A one-dimensional mixture of three Bose gases and one Fermi gas with contact repulsion

Spinless particles fill an infinite line, with ħ = 1, total density 1 and pair potentials λc δ(x − x′). We bound the ground-state energy per particle, E, at λ = 0.02, 0.1, 1 and 2.

Species | Density | Mass | c with A | c with B | c with C | c with D
A (boson) | 0.4 | 1 | 3 | 2 | 3 | 0
B (boson) | 0.1 | 4 | 2 | 3 | 2 | 3
C (boson) | 0.3 | 2 | 3 | 2 | 6 | 1
D (fermion) | 0.2 | 4 | 0 | 3 | 1 | –

Bounds on E and e(γ) are rounded outwards (lower ones down, upper ones up). Gaps come from the printed numbers.

A Lieb–Liniger gas of density n, inverse mass μ and coupling g has the energy density μn³e(γ)/2, with γ = g/(μn). Here e rises from γ at weak coupling to π²/3, and is enclosed from its integral equation, at the unrounded γ. The lowest state of any symmetry is bosonic, so this is a lower bound for any set of species that share μ and g. Split H into such pieces, where the μ's of those that hold a species add to at most its 1/mass, and the g's of those that hold a pair to at most its λc. The pieces' energies add to a lower bound. Like fermions never meet, so their coupling counts as ∞.

λ | Piece | n | μ | g | γ | e(γ) ≥ | Energy
0.02 | ABC | 0.8 | 0.238 | 0.04 | 0.210 | 0.17206 | 0.010483
0.02 | AC | 0.7 | 0.14 | 0.02 | 0.204 | 0.16764 | 0.004025
0.02 | BD | 0.3 | 0.0118 | 0.02 | 5.65 | 1.8694 | 0.000298
0.02 | CD | 0.5 | 0.026 | 0.02 | 1.54 | 0.87784 | 0.001426
0.02 | C | 0.3 | 0.096 | 0.04 | 1.39 | 0.81610 | 0.001058
0.02 | D | 0.2 | 0.2122 | ∞ | ∞ | 3.2898 | 0.002792
So E ≥ 0.02008. Unused coupling: BD 0.04.
0.1 | ABC | 0.8 | 0.233 | 0.2 | 1.07 | 0.6743 | 0.04022
0.1 | AC | 0.7 | 0.15 | 0.1 | 0.952 | 0.6156 | 0.01584
0.1 | BD | 0.3 | 0.017 | 0.1 | 19.6 | 2.714 | 0.00062
0.1 | CD | 0.5 | 0.062 | 0.1 | 3.23 | 1.409 | 0.00546
0.1 | C | 0.3 | 0.055 | 0.2 | 12.1 | 2.441 | 0.00181
0.1 | D | 0.2 | 0.171 | ∞ | ∞ | 3.289 | 0.00225
So E ≥ 0.0662. Unused coupling: BD 0.2.
1 | ABC | 0.8 | 0.25 | 1.6 | 8.00 | 2.146 | 0.1373
1 | AC | 0.7 | 0.245 | 1.1 | 6.41 | 1.972 | 0.0829
1 | CD | 0.5 | 0.005 | 1 | 400 | 3.257 | 0.0010
1 | A | 0.4 | 0.505 | 0.3 | 1.49 | 0.8561 | 0.0138
1 | D | 0.2 | 0.245 | ∞ | ∞ | 3.289 | 0.0032
So E ≥ 0.238. Unused coupling: AB 0.4, AC 0.3, BB 1.4, BC 0.4, BD 3, CC 2.3.
2 | ABC | 0.8 | 0.25 | 2.9 | 14.5 | 2.552 | 0.1633
2 | AC | 0.7 | 0.25 | 2.1 | 12.0 | 2.434 | 0.1044
2 | A | 0.4 | 0.5 | 1 | 5.00 | 1.768 | 0.0283
2 | D | 0.2 | 0.25 | ∞ | ∞ | 3.289 | 0.0033
So E ≥ 0.299. Unused coupling: AB 1.1, AC 1, BB 3.1, BC 1.1, BD 6, CC 7, CD 2.

From above, a group of species shares one Lieb–Liniger wavefunction, with μ averaged over its particles and g over its pairs. Groups that overlap are independent, and add the mean field λc n n′ for each two of their species. Separate domains divide the line; n is then the density inside one, and its energy is weighted by its share.

λ | Group | Domain (share) | n | μ | g | γ | e(γ) ≤ | Energy
0.02 | ABC | 1 (1) | 0.8 | 23/32 | 0.0640625 | 0.111 | 0.09644 | 0.017745
0.02 | D | 1 (1) | 0.2 | 0.25 | ∞ | ∞ | 3.290 | 0.003290
Mean field adds 0.002400, so E ≤ 0.02344.
0.1 | AC | 1 (0.9) | 7/9 | 11/14 | 87/245 | 0.581 | 0.41471 | 0.06899
0.1 | D | 1 (0.9) | 2/9 | 0.25 | ∞ | ∞ | 3.2899 | 0.00406
0.1 | B | 2 (0.1) | 1 | 0.25 | 0.3 | 1.20 | 0.73339 | 0.00917
Mean field adds 0.00667, so E ≤ 0.0889.
1 | A | 1 (0.53) | 40/53 | 1 | 3 | 3.98 | 1.580 | 0.1800
1 | D | 1 (0.53) | 20/53 | 0.25 | ∞ | ∞ | 3.290 | 0.0117
1 | BC | 2 (0.47) | 40/47 | 7/16 | 69/16 | 11.6 | 2.412 | 0.1529
So E ≤ 0.345.
2 | A | 1 (0.54) | 20/27 | 1 | 6 | 8.10 | 2.156 | 0.2366
2 | D | 1 (0.54) | 10/27 | 0.25 | ∞ | ∞ | 3.290 | 0.0113
2 | BC | 2 (0.46) | 20/23 | 7/16 | 8.625 | 22.7 | 2.782 | 0.1841
So E ≤ 0.432.

Method | λ = 0.02 | λ = 0.1 | λ = 1 | λ = 2
E ≥, pieces of one species (0.03 s per λ) | 0.01112 | 0.0306 | 0.090 | 0.107
E ≥, pieces of up to two species (0.09 s) | 0.01848 | 0.0586 | 0.207 | 0.263
E ≥, pieces of up to three species (0.1 s) | 0.02008 | 0.0662 | 0.238 | 0.299
E ≥, pieces of up to four species (0.1 s) | 0.02008 | 0.0662 | 0.238 | 0.299
E ≤, all independent | 0.02353 | 0.0927 | 0.711 | 1.348
E ≤, one group | 1.02809 | 1.0281 | 1.029 | 1.029
E ≤, all apart | 0.05669 | 0.1640 | 0.561 | 0.695
E ≤, best grouping | 0.02344 | 0.0889 | 0.345 | 0.432
best gap/upper bound | 14% | 26% | 31% | 31%